Bosons in a Landau level at ν = 4 with V₀, V₂ and V₄ repulsion: bounds in the thermodynamic limit

Bosons are restricted to a Landau level of the infinite plane, at filling ν = 4. Pairs of relative angular momentum m have the energies V₀ = 1, V₂ = 1 and V₄ = 1, and the others none. The magnetic length is 1. Bound e, the least energy per particle of a translation-invariant state.

Bounds are rounded outwards (lower ones down, upper ones up). Gaps come from the printed numbers.

Uncorrelated bosons have e₀ = 2ν Σ V_m = 24. A condensate with one vortex per cell has e = ν Σ_G u(G) over the reciprocal lattice, with u = Σ V_m L_m(G²) exp(−G²/2) = (3 − 6 G² + (7/2) G⁴ − (2/3) G⁶ + (1/24) G⁸) exp(−G²/2). Averaged over translations, these bound e from above. Each u is taken at the unrounded G, and r collects the further shells and the rounding.
Triangular, G ≈ 0, 2.69, 4.67, 5.39: 4·[3 + 6·0.121 + 6·0.0753 + 6·0.00800 + r] ≤ 16.91, with r ≈ −0.0005.
Square, G ≈ 0, 2.51, 3.54, 5.01: 4·[3 + 4·0.132 + 4·0.367 + 4·0.0283 + r] ≤ 20.54, with r ≈ 0.0257.
Centred rectangular of aspect 8 (the best of 32 further shapes), G ≈ 0, 1.25, 2.51, 3.76: 4·[3 + 2·(−0.0543) + 2·0.132 + 2·0.339 + r] ≤ 16.13, with r ≈ 0.197.

The pair projector on m has the Fourier transform 4π L_m(q²) exp(−q²/2), with Laguerre's L_m. A positive-definite interaction costs at least its Hartree energy less its self-energy, which for that projector is ν − (−1)^m per particle. Pairs with odd m don't occur, so their energies can be changed freely, and the others can be lowered. So use any pair energies w_m with w_m ≤ V_m for even m and P(x) = Σ w_m L_m(x) ≥ 0 for x = q² ≥ 0. Then e ≥ 3 Σ_even w_m + 5 Σ_odd w_m.
With w₀, …, w₃ = 1, 0.29, 0.63, 0, Σ w_m L_m(x) = 1.92 − 1.55 x + 0.63 x²/2!. An exact root count shows P ≥ 0, with a local minimum of 0.013 at q ≈ 1.57. So e ≥ 3·1.63 + 5·0.29 ≥ 6.34.
With w₀, …, w₇ = 1, 0.44, 0.62, 0.15, 0.48, 0.2, 0, −0.02, Σ w_m L_m(x) = 2.87 − 4.91 x + 5.53 x²/2! − 3.37 x³/3! + 0.78 x⁴/4! + 0.22 x⁵/5! − 0.14 x⁶/6! + 0.02 x⁷/7!. An exact root count shows P ≥ 0, with local minima of 0.0053 at q ≈ 1.21, 0.025 at q ≈ 2.49 and 133 at q ≈ 4.86. So e ≥ 3·2.1 + 5·0.77 ≥ 10.15.

The table gives the best such bound, with w_m to six places, as more m are used, so its rows are separate certificates that can beat the more coarsely rounded working above. It also describes the dual optimum (uncertified): the rings where P = 0, which carry all its structure factor, and its pairs per particle in each channel, which would be 8 without correlations.
m ≤ | e ≥ | gap | first rings, q | pairs, m = 0, 2, … | time
1 | 3.00 | 167% | – | 3.00 | 80 ms
3 | 6.38 | 124% | 1.57 | 6.38, 0 | 0.5 s
5 | 9.33 | 86% | 1.26, 2.68 | 9.34, 0, 0 | 0.3 s
7 | 10.22 | 75% | 1.21, 2.49, 4.99 | 10.2, 0, 0, 14.6 | 0.3 s
9 | 10.22 | 75% | 1.21, 2.49, 4.98 | 10.2, 0, 0, 14.6 | 0.3 s
13 | 10.27 | 74% | 1.20, 2.47, 4.81 | 10.3, 0, 0, 13.8 | 0.4 s
21 | 10.29 | 74% | 1.20, 2.47, 4.72 | 10.3, 0, 0, 13.7 | 0.7 s
33 | 10.29 | 74% | 1.20, 2.47, 4.69 | 10.3, 0, 0, 13.6 | 1 s
So 10.29 ≤ e ≤ 16.13, with the lower bound from the row m ≤ 21, whose own certificate isn't printed. Gaps are shares of e₀ − 16.13 = 7.87, and include the trial state's error.

Other fillings, with m ≤ 21:
ν | e ≥ | e ≤ | best state tried
2/3 | 0.96 | 2.69 | centred rectangular of aspect 8
3/2 | 3.21 | 6.05 | centred rectangular of aspect 8
3 | 7.41 | 12.10 | centred rectangular of aspect 8
6 | 16.14 | 24.19 | centred rectangular of aspect 8
20 | 58.43 | 80.61 | centred rectangular of aspect 8